At which order in the interaction does each density-matrix bound fail? Trans-difluorodiazene (FNNF), (10e, 9o)

The model geometry is planar C2h, with these bond lengths in Å: N1–F1, N2–F2 1.35; N1–N2 1.22. Angle: F1–N1–N2 107°. Dihedral: F1–N1–N2–F2 180°. H is the Coulomb Hamiltonian of 10 electrons in the 9 active orbitals of a ¹Ag CASSCF/cc-pVDZ solution, with 11 inner orbitals (5 ag, 1 bg, 1 au, 4 bu) kept full. The orbitals listed are the canonical Hartree–Fock orbitals of this H. This finite model is defined by its integrals in double precision, and its lower bounds say nothing about the continuum.

Orbitals (C2h labels; main atomic weights):
1 (bu): σ(N–F); F 2p 50%, N 2s 30%
2 (ag): σ(N1–N2); N 2p 92%
3 (ag): σ(N–F); F 2p 69%, N 2p 29%
4 (bu): mixed; N 2p 61%, N 2s 28%
5 (au): π(N1–N2); N 2p 98%
6 (bg): π*(N1–N2); N 2p 96%
7 (bu): σ*(N–F); N 2p 41%, F 2p 39%
8 (ag): mixed; N 2p 61%, F 2p 24%
9 (bu): σ*(N1–N2); N 2p 68%, N 2s 29%

The determinant Φ with occupations |222220000⟩ lies at −307.5972 hartree. E is H's lowest singlet eigenvalue, in millihartree (mEh) from there, and −E will be called the correlation energy. Now let F be Φ's Fock operator and H(λ) = F + λ(H − F), with integrals again in double precision. E(λ) is its lowest singlet eigenvalue minus ⟨Φ|H(λ)|Φ⟩. How do the lower bounds on E(λ)/λ² depend on λ?

Energy bounds are rounded outwards (lower ones down, upper ones up). The gaps and percentages that follow come from the printed numbers.

⟨H⟩ is linear in the one- and two-electron density matrices (the moments), so its minimum under conditions that every state obeys is a lower bound, here certified in interval arithmetic. The minimizing moments are called the optimum. With annihilators a, occupations n = a†a and their total N, ⟨B†B⟩ ≥ 0 for any linear combination B of monomials aa (D), a†a† (Q) or a†a (G). For aaa (T1) or a†aa (T2), the three-electron terms cancel in ⟨B†B + BB†⟩ ≥ 0. The moments are spin-invariant, and obey the sum rules ⟨X(N − 10)⟩ = ⟨XS_z⟩ = 0 for X = 1 or a†a.

The orbital energies are −1031, −982, −784, −722, −595, 178, 342, 562, 857 mEh. As λ → 0, E/λ² tends to the MP2 energy. In it, moving electrons i,j → a,b gives −c(x² + y² − xy)/Δ, with the repulsion integrals x = (i,a|j,b) and y = (i,b|j,a), the rise Δ in orbital energies, and c = 1, 2 or 4 orderings of the indices. The largest terms are:
2,5 → 6,9: (2,6|5,9) = 22 and (2,9|5,6) = 155, so −4×(22² + 155² − 22×155)/2612 = −32.3
5,5 → 6,6: (5,6|5,6) = 191, so −191²/1546 = −23.6
1,3 → 7,8: (1,7|3,8) = 109 and (1,8|3,7) = 89, so −4×(109² + 89² − 109×89)/2719 = −14.9
2,2 → 9,9: (2,9|2,9) = 200, so −200²/3678 = −10.9
3,3 → 7,7: (3,7|3,7) = 138, so −138²/2252 = −8.5
3,4 → 7,8: (3,7|4,8) = 60 and (3,8|4,7) = 56, so −4×(60² + 56² − 60×56)/2410 = −5.6
3,3 → 8,8: (3,8|3,8) = 118, so −118²/2692 = −5.2
From unrounded integrals, all terms add up to −134.16 (uncertified).

Bounds on E/λ², from above by the numerically exact full-CI state Ψ, with each gap as a share of that correlation energy. Pauli caps each spin orbital at one electron, and – was not solved.
λ | weight of Φ | upper | D+Pauli | DQ | DG | DQG | DQG+T1 | DQG+T1+T2
1/32 | 0.99994 | −134.87 | −87750 (64963%) | −658 (388%) | −157.2 (17%) | −146.48 (8.6%) | −138.77 (2.9%) | –
1/16 | 0.99977 | −135.61 | −44964 (33057%) | −659 (386%) | −158.1 (17%) | −147.29 (8.6%) | −139.50 (2.9%) | –
1/8 | 0.9991 | −137.1323 | −23598 (17108%) | −661 (382%) | −160.0 (17%) | −149.00 (8.7%) | −141.05 (2.9%) | −137.1357 (0.0025%)
1/4 | 0.9961 | −140.3968 | −12946 (9121%) | −669 (377%) | −164.1 (17%) | −152.76 (8.8%) | −144.43 (2.9%) | −140.4152 (0.013%)
1/2 | 0.9824 | −147.9905 | −7530 (4988%) | −695 (370%) | −174.2 (18%) | −161.87 (9.4%) | −152.63 (3.1%) | −148.0983 (0.073%)
1 | 0.905 | −169.520 | −4871 (2773%) | −1281 (656%) | −204.4 (21%) | −189.19 (12%) | −177.48 (4.7%) | −170.239 (0.42%)
2 | 0.174 | −283.31 | −3486 (1130%) | −1921 (578%) | −350.7 (24%) | −318.6 (12%) | −300.49 (6.1%) | −287.76 (1.6%)
−1/2 | 0.9879 | −124.5017 | −13156 (10467%) | −710 (470%) | −145.7 (17%) | −136.48 (9.6%) | −129.09 (3.7%) | −124.5615 (0.048%)
−1 | 0.957 | −117.378 | −7702 (6462%) | −1270 (982%) | −140.1 (19%) | −132.14 (13%) | −124.14 (5.8%) | −117.849 (0.40%)
seconds at λ = 1 | – | – | 0.2 | 0.2 | 0.3 | 0.4 | 1.1 | 7.1

If a gap in E goes as λᵖ, then doubling λ multiplies the gap in E/λ² by 2ᵖ⁻².
conditions | λ | p
D+Pauli | 1/32 to 1/16 | 2 + log₂(44828.39/87615.13) = 1.0
DQ | 1/32 to 1/16 | 2 + log₂(523.39/523.13) = 2.0
DG | 1/32 to 1/16 | 2 + log₂(22.49/22.33) = 2.0
DQG | 1/32 to 1/16 | 2 + log₂(11.68/11.61) = 2.0
DQG+T1 | 1/32 to 1/16 | 2 + log₂(3.89/3.90) = 2.0
DQG+T1+T2 | 1/8 to 1/4 | 2 + log₂(0.0184/0.0034) = 4.4
To judge by these couplings: D+Pauli fails already at first order; DQ, DG, DQG and DQG+T1 get the second-order (MP2) term wrong; DQG+T1+T2 has an error that falls much faster than λ².

An eigenvalue is the least value of a condition's mean square over B with coefficients of norm 1. These are uncertified, like the moments below (– if above −10⁻⁵).
λ | 1/8 | 1/4 | 1/2 | 1 | 2 | −1/2 | −1
G at the DQ optimum | −0.026 | −0.098 | −0.34 | −2.6 | −3.0 | −0.37 | −2.3
T1 at the DQG optimum | −0.00007 | −0.00032 | −0.0014 | −0.0078 | −0.092 | −0.0011 | −0.0041
T2 at the DQG optimum | −0.00014 | −0.00059 | −0.0024 | −0.012 | −0.13 | −0.0021 | −0.0063

At λ = 1/4, the DQ optimum violates G, for example on orbitals 7 [σ*(N–F)] and 8 [mixed]. Take B₁ = a†₈↓a₇↓ and B₂ = a†₇↑a₈↑.
rounded mean of | Ψ | DQ
B₁†B₁ = n₇↓(1−n₈↓) = n₇↓ − n₇↓n₈↓ | 0.001 | −0.001
B₂†B₂ = (1−n₇↑)n₈↑ = n₈↑ − n₇↑n₈↑ | 0.001 | −0.001
B₁†B₂ = a†₇↓a₈↓a†₇↑a₈↑ = a†₇↑a†₇↓a₈↓a₈↑ | 0.000 | 0.005
The last column's −0.001 for B₁ is already impossible, and the cross term makes it worse. For B = B₁ − B₂, ⟨B†B⟩ = −0.001 − 0.001 − 2×0.005 = −0.012, against 0.002 in Ψ.

At λ = 1/4, the DQG optimum violates T1, for example on orbitals 2 [σ(N1–N2)], 5 [π(N1–N2)], 6 [π*(N1–N2)], 7 [σ*(N–F)] and 9 [σ*(N1–N2)]. Take B₁ = a₉↑a₇↓a₅↑ and B₂ = a₇↓a₆↑a₂↑ (braces are anticommutators).
rounded mean of | Ψ | DQG
{B₁†, B₁} = n₅↑n₇↓n₉↑ + (1−n₅↑)(1−n₇↓)(1−n₉↑) = 1 − n₅↑ − n₇↓ − n₉↑ + n₅↑n₇↓ + n₅↑n₉↑ + n₇↓n₉↑ | 0.00146 | 0.00176
{B₂†, B₂} = n₂↑n₆↑n₇↓ + (1−n₂↑)(1−n₆↑)(1−n₇↓) | 0.00050 | 0.00030
{B₁†, B₂} = −[n₇↓ + (1−n₇↓)]a†₅↑a†₉↑a₆↑a₂↑ = −a†₅↑a†₉↑a₆↑a₂↑ | 0.00080 | 0.00086
In the last column the cross term's size exceeds the Cauchy–Schwarz limit √(0.00176×0.00030) = 0.00073. For B = B₁ − 2B₂, ⟨B†B + BB†⟩ = 0.00176 + 4×0.00030 − 4×0.00086 = −0.00048, against 0.00026 in Ψ.

At λ = 1/4, the DQG optimum violates T2, for example on orbitals 2 [σ(N1–N2)], 5 [π(N1–N2)], 6 [π*(N1–N2)], 7 [σ*(N–F)] and 9 [σ*(N1–N2)]. Take B₁ = a†₇↓a₆↑a₂↑ and B₂ = a†₇↓a₉↑a₅↑.
rounded mean of | Ψ | DQG
{B₁†, B₁} = n₂↑n₆↑(1−n₇↓) + (1−n₂↑)(1−n₆↑)n₇↓ = n₇↓ + n₂↑n₆↑ − n₂↑n₇↓ − n₆↑n₇↓ | 0.00155 | 0.00191
{B₂†, B₂} = n₅↑(1−n₇↓)n₉↑ + (1−n₅↑)n₇↓(1−n₉↑) | 0.00052 | 0.00027
{B₁†, B₂} = [(1−n₇↓) + n₇↓]a†₂↑a†₆↑a₉↑a₅↑ = a†₂↑a†₆↑a₉↑a₅↑ | −0.00080 | −0.00086
In the last column the cross term's size exceeds the Cauchy–Schwarz limit √(0.00191×0.00027) = 0.00072. For B = B₁ + 2B₂, ⟨B†B + BB†⟩ = 0.00191 + 4×0.00027 − 4×0.00086 = −0.00045, against 0.00043 in Ψ.

At λ = 2, the DQ optimum violates G, for example on orbitals 5 [π(N1–N2)] and 6 [π*(N1–N2)]. For B = a†₆↑a₅↑, B†B = n₅↑(1−n₆↑) = n₅↑ − n₅↑n₆↑ has the mean 0.434 in Ψ, but −1.000 in that optimum.

At λ = −1, the DG optimum violates Q, for example on orbitals 5 [π(N1–N2)] and 6 [π*(N1–N2)]. Take B₁ = a†₆↑a†₆↓ and B₂ = a†₅↑a†₅↓.
rounded mean of | Ψ | DG
B₁†B₁ = (1−n₆↑)(1−n₆↓) = 1 − n₆↑ − n₆↓ + n₆↑n₆↓ | 0.973 | 0.969
B₂†B₂ = (1−n₅↑)(1−n₅↓) = 1 − n₅↑ − n₅↓ + n₅↑n₅↓ | 0.010 | 0.008
B₁†B₂ = a₆↓a₆↑a†₅↑a†₅↓ = a†₅↑a†₅↓a₆↓a₆↑ | 0.097 | 0.104
In the last column the cross term's size exceeds the Cauchy–Schwarz limit √(0.969×0.008) = 0.088. For B = B₁ − 8B₂, ⟨B†B⟩ = 0.969 + 64×0.008 − 16×0.104 = −0.183, against 0.061 in Ψ.

The DQ gap is 32 times the DG gap with repulsion (λ = 1), and 51 times it with attraction (λ = −1).